Temple and Schur bounds for Cu₆ as a triangle with a dangling site on each vertex

All 6 sites are Cu²⁺ (s = 1/2). H = Σ J Sᵢ·Sⱼ over 6 bonds (model values, cm⁻¹):
J = 50 on 3–6
J = 45 on 2–5
J = 40 on 1–4
J = 25 on 1–2
J = 20 on 1–3, 2–3
Bound E(S), the lowest energy of total spin S, and find the ground state's spin.

Bounds are rounded outwards (lower ones down, upper ones up), and the squared elements w and the terms of Schur's sum are rounded up. Errors and differences come from the printed numbers.

With S(…) summing spins, H is H₀ = 40 S₁·S₄ + 50 S₃·S₆ + 45 S₂·S₅ plus V = 25 S₁·S₂ + 20 S₁·S₃ + 20 S₂·S₃. If S(1,4), S(3,6), S(1,3,4,6) and S(2,5) have spins a, b, c and d, H₀ has Kambe's levels ε = 20 a(a+1) + 25 b(b+1) + 22.5 d(d+1) − 101.25. Piece by piece,
  10 S(1,2,3)² ≥ 10×(1/2)×(3/2) = 7.5
  5 S₁·S₂ ≥ −5×(1/2)×(1/2 + 1) = −3.75
Pairs in several pieces get their full J: 20 + 5 = 25 on 1–2. Subtract the squares' s(s+1) terms, 30×0.75 = 22.5. So V ≥ 7.5 − 3.75 − 22.5 = −18.75.

By Weyl, a sector's nth level is at least its nth ε − 18.75; ρ is this bound for n = 2. Its first Kambe state has ⟨H⟩ = η ≥ E, where each bond of V adds J × projection factors × the dot product of the groups it joins. V's squared elements w to other states follow from 6j symbols, and only nonzero ones are listed. Temple gives E ≥ η − Σw/(ρ − η) if η < ρ. The Schur complement gives E ≥ L if L < ρ and Σ w/(ε − 18.75 − L) ≤ η − L.

S = 0, 5 multiplets: (a, b, c, d) = (0, 0, 0, 0) at ε = −101.25, (1, 0, 1, 1) at −16.25, (1, 1, 0, 0) at −11.25, (0, 1, 1, 1) at −6.25, …
  η = −101.25 + 0 + 0 + 0 = −101.25, and ρ = −35.
  To (1, 0, 1, 1) at −16.25: w = 25²×3/16 < 117.19
  To (1, 1, 0, 0) at −11.25: w = 20²×3/16 = 75
  To (0, 1, 1, 1) at −6.25: w = 20²×3/16 = 75
  Temple: E ≥ −101.25 − 267.19/66.25 ≥ −105.29.
  Schur: L = −104.87 works, as 117.19/69.87 + 75/74.87 + 75/79.87 ≤ 1.6773 + 1.0018 + 0.9391 = 3.6182 ≤ 3.62.

S = 1, 9 multiplets: (a, b, c, d) = (1, 0, 1, 0) at ε = −61.25, (0, 0, 0, 1) at −56.25, (0, 1, 1, 0) at −51.25, (1, 0, 1, 1) at −16.25, …
  η = −61.25 + 0 + 0 + 0 = −61.25, and ρ = −75.
  To (0, 0, 0, 1) at −56.25: w = 25²×1/16 < 39.07
  To (0, 1, 1, 0) at −51.25: w = 20²×1/16 = 25
  To (1, 0, 1, 1) at −16.25: w = 25²×1/8 = 78.125
  To (1, 1, 1, 0) at −11.25: w = 20²×1/8 = 50
  To (1, 1, 0, 1) at 33.75: w = 20²×1/48 < 8.334
  To (1, 1, 1, 1) at 33.75: w = 20²×1/16 = 25
  To (1, 1, 2, 1) at 33.75: w = 20²×5/48 < 41.67
  Temple fails, as η ≥ ρ.
  Schur: L = −78.61 works, as 39.07/3.61 + 25/8.61 + 78.125/43.61 + 50/48.61 + 8.334/93.61 + 25/93.61 + 41.67/93.61 ≤ 10.823 + 2.904 + 1.792 + 1.029 + 0.09 + 0.268 + 0.446 = 17.352 ≤ 17.36.

Diagonalization certifies −104.1907 ≤ E(0) ≤ −104.1906. Errors from that upper end, relative to η − E ≈ −101.25 + 104.1906 = 2.9406, with Schur and Ritz keeping the lowest Kambe states exactly:
  Weyl: ≥ −120 (538%)
  Temple: ≥ −105.29 (37%)
  1 state: ≥ −104.87 (23%), ≤ −101.25 (100%)
  2 states: ≥ −104.46 (9.2%), ≤ −102.83 (46%)
  3 states: ≥ −104.259 (2.3%), ≤ −103.58 (21%)
  4 states: ≥ −104.1907 (<0.01%), ≤ −104.1906 (<0.01%)
Second-order perturbation theory, −101.25 − 117.19/85 − 75/90 − 75/95 ≈ −104.252, is too low by 2.1% of η − E.

For other spins Weyl gives E(2) ≥ −35 from (1, 0, 1, 1), E(3) ≥ 15 from (1, 1, 2, 1). So S = 0 is lowest, by between −78.61 + 104.1906 = 25.5806 and −61.25 + 104.1907 = 42.9407 cm⁻¹.